Two-electron density-matrix bounds for H₃GeCH₂ with Ge–H4 and Ge–H5 at 3.1 Å, (7e, 7o)

The model geometry is Cs, with these bond lengths in Å: Ge–C 1.92; C–H1, C–H2 1.09; Ge–H3 1.54; Ge–H4, Ge–H5 1.54. Angles: H3–Ge–C 111°, H4–Ge–C 110°, H1–C–Ge 122°. Dihedrals: H3–Ge–C–H1 −89°, H4–Ge–C–H1 31°, H5–Ge–C–H1 151°. From there Ge–H4 and Ge–H5 are set to 3.1 Å, the pieces moving rigidly. H is the Coulomb Hamiltonian of 7 electrons in the 7 natural orbitals of a ²A′ CASSCF/def2-SVP solution, with 18 inner orbitals (13 a′, 5 a″) kept full. This finite model is defined by its integrals in double precision, and its lower bounds say nothing about the continuum.

Orbitals (Cs labels; main atomic weights):
1 (a′): σ(Ge–H3); H3 1s 49%, Ge 4p 26%
2 (a′): σ(Ge–H4, Ge–H5); Ge 4p 43%, H4/H5 1s 24%, Ge 4s 23%
3 (a″): σ(Ge–H4, Ge–H5); H4/H5 1s 76%, Ge 4p 23%
4 (a′): nonbonding; C 2p 77%, H4/H5 1s 18%
5 (a′): σ*(Ge–H4, Ge–H5); H4/H5 1s 57%, C 2p 13%
6 (a″): σ*(Ge–H4, Ge–H5); Ge 4p 73%, H4/H5 1s 24%
7 (a′): σ*(Ge–H3); Ge 4p 42%, H3 1s 40%

The determinant Φ with occupations |2221000⟩ and unpaired spins up lies at −2115.4315 hartree. E is H's lowest doublet eigenvalue, in millihartree (mEh) from there, and −E will be called the correlation energy. How closely does each positivity condition bound E, and what does it forbid?

Energy bounds are rounded outwards (lower ones down, upper ones up). The gaps and percentages that follow come from the printed numbers, and are rounded down where marked ≥.

⟨H⟩ is linear in the one- and two-electron density matrices (the moments), so its minimum under conditions that every state obeys is a lower bound, here certified in interval arithmetic. The minimizing moments are called the optimum. With annihilators a, occupations n = a†a and their total N, ⟨B†B⟩ ≥ 0 for any linear combination B of monomials aa (D), a†a† (Q) or a†a (G). For aaa (T1) or a†aa (T2), the three-electron terms cancel in ⟨B†B + BB†⟩ ≥ 0. With S_z = S = 1/2, the sum rules are ⟨X(N↑ − 4)⟩ = ⟨X(N↓ − 3)⟩ = ⟨XS₊⟩ = 0 for X = 1 or a†a. They fix 6 ↑↑, 12 ↑↓ and 3 ↓↓ electron pairs, and 3, 12 and 6 hole pairs. The 923 distinct moments fill blocks of these sizes.
operators | A′ | A″
D, Q, ΔS_z = 0 | 29 | 20
D, Q, ΔS_z = ±1 | 11 | 10
G, ΔS_z = 0 | 58 | 40
G, ΔS_z = ±1 | 29 | 20
T1, ΔS_z = ±1/2 | 75 | 72
T1, ΔS_z = ±3/2 | 15 | 20
T2, ΔS_z = ±1/2 | 260 | 230
T2, ΔS_z = ±3/2 | 75 | 72

H couples Φ by V = 112 mEh to a function with occupations |2201200⟩ that lies Δ = 191 above it, so those two alone reach about Δ/2 − √(V² + Δ²/4) = −52. Full CI (404 ²A′ functions) gives a state Ψ with the leading weights |2221000⟩ 0.546, |2201200⟩ 0.146, |2111110⟩ 0.120, |2202100⟩ 0.040, |2220100⟩ 0.017, |2121100⟩ 0.015 and occupations 1.977, 1.749, 1.383, 1.014, 0.597, 0.259, 0.022. With such a weight, Φ may lie well above the Hartree–Fock determinant, which would make relative gaps look smaller. Another doublet lies only about 12 mEh higher, so an optimum may resemble a mixture of states more than Ψ. Ψ proves E ≤ −189.546 and is numerically exact, so a lower bound's gap to that is its own slack. Among cheaper upper bounds, CISD (89 functions) gives −164, CISDT (239 functions) gives −174.2 and CISDTQ (361 functions) gives −188.89, with excitations counted by orbital occupations.

In the ladder, Pauli caps each spin orbital at one electron. An eigenvalue is the least value of a condition's mean square over B with coefficients of norm 1, and the last column has those below −10⁻⁵ of the next two conditions, at each optimum.
conditions | E ≥ | gap | gap over −E | seconds | eigenvalues
D | −1828 | 1638.454 | 864% | 0.3 | Q −2.5, G −8.6
D+Pauli | −1305 | 1115.454 | 588% | 0.3 | Q −1.0, G −4.1
DQ | −362.1 | 172.554 | 91% | 0.3 | G −1.1, T1 −0.49
DG | −205.13 | 15.584 | 8.2% | 0.4 | Q −0.078, T1 −0.084
DQG | −198.10 | 8.554 | 4.5% | 0.4 | T1 −0.031, T2 −0.043
DQG+T1 | −192.00 | 2.454 | 1.3% | 0.9 | T2 −0.0041
DQG+T2 | −189.918 | 0.372 | 0.20% | 5.7 | T1 −0.00049
DQG+T1+T2 | −189.852 | 0.306 | 0.16% | 6.4 | –

D alone lets orbital 1 [σ(Ge–H3)] hold 3.44 electrons, and Pauli closes 32% of the D gap.

The D+Pauli optimum violates Q, for example on orbital 1 [σ(Ge–H3)]. For B = a†₁↑a†₁↓, B†B = (1−n₁↑)(1−n₁↓) = 1 − n₁↑ − n₁↓ + n₁↑n₁↓ has the mean 0.009 in Ψ, but −0.989 in that optimum. In all, Q closes 85% of the D+Pauli gap. Imposing this inequality alone gives E ≥ −1079, or 24% of the gain from Q.

The DQ optimum violates G, for example on orbitals 2, 3 [σ(Ge–H4, Ge–H5)] and 5, 6 [σ*(Ge–H4, Ge–H5)]. Take B₁ = a†₂↑a₅↑ and B₂ = a†₃↓a₆↓.
rounded mean of | Ψ | DQ
B₁†B₁ = (1−n₂↑)n₅↑ = n₅↑ − n₂↑n₅↑ | 0.097 | 0.170
B₂†B₂ = (1−n₃↓)n₆↓ = n₆↓ − n₃↓n₆↓ | 0.107 | 0.070
B₁†B₂ = a†₅↑a₂↑a†₃↓a₆↓ = −a†₃↓a†₅↑a₆↓a₂↑ | 0.006 | −0.419
In the last column the cross term's size exceeds the Cauchy–Schwarz limit √(0.170×0.070) = 0.109. For B = B₁ + B₂, ⟨B†B⟩ = 0.170 + 0.070 − 2×0.419 = −0.598, against 0.216 in Ψ. In all, G closes 95% of the DQ gap. Imposing this 2×2 block alone gains next to nothing. All of G on these 4 orbitals gives E ≥ −274.2, or 54% of the gain from G.

The DG optimum violates Q, for example on orbitals 1 [σ(Ge–H3)], 2, 3 [σ(Ge–H4, Ge–H5)] and 5, 6 [σ*(Ge–H4, Ge–H5)]. Take B₁ = a†₃↓a†₆↑, B₂ = a†₂↓a†₅↑ and B₃ = a†₁↑a†₁↓.
rounded mean of | Ψ | DG
B₁†B₁ = (1−n₃↓)(1−n₆↑) = 1 − n₃↓ − n₆↑ + n₃↓n₆↑ | 0.261 | 0.334
B₂†B₂ = (1−n₂↓)(1−n₅↑) = 1 − n₂↓ − n₅↑ + n₂↓n₅↑ | 0.047 | 0.027
B₃†B₃ = (1−n₁↑)(1−n₁↓) = 1 − n₁↑ − n₁↓ + n₁↑n₁↓ | 0.009 | 0.018
B₁†B₂ = a₆↑a₃↓a†₂↓a†₅↑ = a†₂↓a†₅↑a₆↑a₃↓ | −0.099 | −0.102
B₁†B₃ = a₆↑a₃↓a†₁↑a†₁↓ = a†₁↑a†₁↓a₆↑a₃↓ | −0.001 | −0.026
B₂†B₃ = a₅↑a₂↓a†₁↑a†₁↓ = a†₁↑a†₁↓a₅↑a₂↓ | 0.001 | −0.021
For B = B₁ + 2B₂ + B₃, the last column gives ⟨B†B⟩ = 0.334 + 4×0.027 + 0.018 − 4×0.102 − 2×0.026 − 4×0.021 = −0.084, against 0.064 in Ψ. In all, Q closes 45% of the DG gap. Imposing this 3×3 block alone gives E ≥ −205.08, or 0.7% of the gain from Q. All of Q on these 5 orbitals gives E ≥ −202.00, or 45% of that gain.

The DQG optimum violates T1, for example on orbitals 2, 3 [σ(Ge–H4, Ge–H5)] and 4 [nonbonding]. Take B₁ = a₄↓a₃↓a₂↑ and B₂ = a₄↓a₄↑a₃↓ (braces are anticommutators).
rounded mean of | Ψ | DQG
{B₁†, B₁} = n₂↑n₃↓n₄↓ + (1−n₂↑)(1−n₃↓)(1−n₄↓) = 1 − n₂↑ − n₃↓ − n₄↓ + n₂↑n₃↓ + n₂↑n₄↓ + n₃↓n₄↓ | 0.108 | 0.091
{B₂†, B₂} = n₃↓n₄↑n₄↓ + (1−n₃↓)(1−n₄↑)(1−n₄↓) | 0.024 | 0.006
{B₁†, B₂} = −[n₃↓n₄↓ − (1−n₃↓)(1−n₄↓)]a†₂↑a₄↑ = (1 − n₃↓ − n₄↓)a†₂↑a₄↑ | 0.036 | 0.037
In the last column the cross term's size exceeds the Cauchy–Schwarz limit √(0.091×0.006) = 0.023. For B = B₁ − 2B₂, ⟨B†B + BB†⟩ = 0.091 + 4×0.006 − 4×0.037 = −0.033, against 0.060 in Ψ. In all, T1 closes 71% of the DQG gap. Imposing this 2×2 block alone gains next to nothing. All of T1 on these 3 orbitals gains next to nothing.

The DQG optimum violates T2, for example on orbitals 4 [nonbonding] and 5, 6 [σ*(Ge–H4, Ge–H5)]. Take B₁ = a†₆↑a₆↓a₄↓ and B₂ = a†₆↑a₆↓a₅↓.
rounded mean of | Ψ | DQG
{B₁†, B₁} = n₄↓(1−n₆↑)n₆↓ + (1−n₄↓)n₆↑(1−n₆↓) = n₆↑ − n₄↓n₆↑ + n₄↓n₆↓ − n₆↑n₆↓ | 0.059 | 0.047
{B₂†, B₂} = n₅↓(1−n₆↑)n₆↓ + (1−n₅↓)n₆↑(1−n₆↓) | 0.029 | 0.010
{B₁†, B₂} = [(1−n₆↑)n₆↓ − n₆↑(1−n₆↓)]a†₄↓a₅↓ = −(n₆↑ − n₆↓)a†₄↓a₅↓ | 0.024 | 0.030
In the last column the cross term's size exceeds the Cauchy–Schwarz limit √(0.047×0.010) = 0.022. For B = B₁ − 2B₂, ⟨B†B + BB†⟩ = 0.047 + 4×0.010 − 4×0.030 = −0.033, against 0.079 in Ψ. In all, T2 closes 96% of the DQG gap. Imposing this 2×2 block alone gains next to nothing. All of T2 on these 3 orbitals gains next to nothing.

The DQG+T1 optimum violates T2, for example on orbitals 4 [nonbonding], 5 [σ*(Ge–H4, Ge–H5)] and 7 [σ*(Ge–H3)]. Take B₁ = a†₇↑a₇↓a₅↓ and B₂ = a†₇↑a₇↓a₄↓.
rounded mean of | Ψ | DQG+T1
{B₁†, B₁} = n₅↓(1−n₇↑)n₇↓ + (1−n₅↓)n₇↑(1−n₇↓) = n₇↑ − n₅↓n₇↑ + n₅↓n₇↓ − n₇↑n₇↓ | 0.00102 | 0.00111
{B₂†, B₂} = n₄↓(1−n₇↑)n₇↓ + (1−n₄↓)n₇↑(1−n₇↓) | 0.00133 | 0.00068
{B₁†, B₂} = [(1−n₇↑)n₇↓ − n₇↑(1−n₇↓)]a†₅↓a₄↓ = −(n₇↑ − n₇↓)a†₅↓a₄↓ | −0.00051 | −0.00128
In the last column the cross term's size exceeds the Cauchy–Schwarz limit √(0.00111×0.00068) = 0.00087. For B = B₁ + B₂, ⟨B†B + BB†⟩ = 0.00111 + 0.00068 − 2×0.00128 = −0.00077, against 0.00133 in Ψ. In all, T2 closes 88% of the DQG+T1 gap. Imposing this 2×2 block alone gains next to nothing. All of T2 on these 3 orbitals gains next to nothing.

The optima's moments, here and above, are uncertified. In this selection, n with no arrow counts both spins, and S is an orbital's spin.
rounded mean of | Ψ | DQG+T1+T2 | DQG+T1 | DQG | DQ
n₁ | 1.977 | 1.976 | 1.974 | 1.968 | 1.928
n₂ | 1.749 | 1.748 | 1.749 | 1.751 | 1.091
n₃ | 1.383 | 1.383 | 1.376 | 1.369 | 0.997
n₄ | 1.014 | 1.014 | 1.019 | 1.026 | 0.996
n₅ | 0.597 | 0.596 | 0.596 | 0.600 | 0.960
n₆ | 0.259 | 0.261 | 0.262 | 0.256 | 0.969
n₇ | 0.022 | 0.022 | 0.023 | 0.029 | 0.058
a†₅↑a†₅↓a₃↓a₃↑ | −0.299 | −0.297 | −0.290 | −0.262 | 0.095
a†₆↑a†₆↓a₂↓a₂↑ | −0.125 | −0.125 | −0.124 | −0.130 | 0.092
a†₅↑a†₅↓a₂↓a₂↑ | −0.095 | −0.096 | −0.099 | −0.123 | −0.093
S₅·S₆ | −0.087 | −0.086 | −0.085 | −0.084 | −0.077
S₂·S₃ | −0.086 | −0.085 | −0.081 | −0.065 | −0.127

So −189.852 ≤ E ≤ −189.546. CISD provably holds at least 164/198.10 ≥ 82.7% of the correlation energy by DQG, and 164/189.852 ≥ 86.3% by DQG+T1+T2.